Glauber dynamics of the Ising ferromagnet in a field on the kagome lattice

Every site of the kagome lattice (each site has 4 neighbours) has a spin + or −. A configuration's weight has a factor 2 per bond with equal spins and 3 per +. At rate 1 each site is redrawn given the rest. Bound the generator's least nonzero decay rate Δ, for all large periodic systems whose sides are multiples of 6 cells.

All bounds and ranges are rounded outwards (lower limits down, upper ones up). The percentage width comes from the printed bounds.

Dobrushin's bound. A one-site difference between two coupled copies heals at rate 1. It spreads to a neighbour no faster than its influence, the total variation by which it changes that neighbour's law. So Δ ≥ 1 − Σ influence. Throughout, outside neighbours are treated as independent, even if shared or adjacent, which only adds cases. A site's law, as one neighbour (the partner) changes, with one row for each value of its odds:
other neighbours | odds +:− without the partner | P(+) if the partner is +, − | influence
+++ | 24:1 | 48/49, 12/13 | 36/637
++− | 6:1 | 12/13, 3/4 | 9/52
+−− | 3:2 | 3/4, 3/7 | 9/28
−−− | 3:8 | 3/7, 3/19 | 36/133
Here 1 − (4·9/28) is −2/7, so it fails.

Pairs. Minus the generator is a sum H of projectors hₓ = 1 − (conditional average over site x), which commute unless adjacent, so H² ≥ H + Σ{h,h′} over bonds. Also {h,h′} ≥ −c(h + h′), with c the two sites' maximal correlation given the rest. The largest distinct values:
their odds without each other | joint weights | c²
3:2, 3:2 | [[9,3], [3,4]] | 27²/(12·7·12·7) = 81/784
So the largest c equals the largest influence, and this gains nothing on Dobrushin.

Clusters. A semidefinite program shares the products in H² among the bonds and the connected sets of k sites, so that each set's Σb{h,h′} + Σah is ≥ 0 for every boundary. Then Δ ≥ 1 − Σa, summed over the sets that contain a site.
k | shapes | boundary cases | Δ ≥ (each a constant) | Δ ≥ (each a depends on the neighbours) | unknowns in the latter | seconds
2 | 1 | 10 | fails (≈ −0.29) | fails (≈ −0.013) | 8 | 0.03
3 | 2 | 50 | fails (≈ −0.17) | 0.0822 | 37 | 0.1
4 | 2 | 136 | fails (≈ −0.12) | 0.194 | 68 | 2
5 | 4 | 517 | fails (≈ −0.026) | 0.340 | 154 | 38
Without the positive products of non-neighbours, k = 5 gives 0.0882.

Upper bound. Δ ≤ ⟨H²⟩/⟨H⟩ for any test function. Take Σεₓuₓ, with u = 1, −1 on +, − and ε of one sign. With dₓ = hₓuₓ, the ratio is 1 + 2Σ_bonds Re(ε*ε′)⟨dd′⟩/Σ_sites |ε|²⟨d²⟩. Each average lies between its extremes over all boundary conditions of a surrounding patch:
patch | ⟨d²⟩ | ⟨dd′⟩ | Δ ≤
7 sites (0.03 s) | 0.101 to 0.488 | −0.108 to −0.007 | 0.943
10 sites (0.02 s) | 0.102 to 0.374 | −0.0745 to −0.0076 | 0.919
14 sites (0.03 s) | 0.104 to 0.207 | −0.0379 to −0.0077 | 0.852
20 sites (1 s) | 0.104 to 0.14 | −0.0153 to −0.0079 | 0.775
Per cell, the last is 1 + (−12·0.0079)/(3·0.14). So 0.340 ≤ Δ ≤ 0.775, a width of 56% of the upper bound.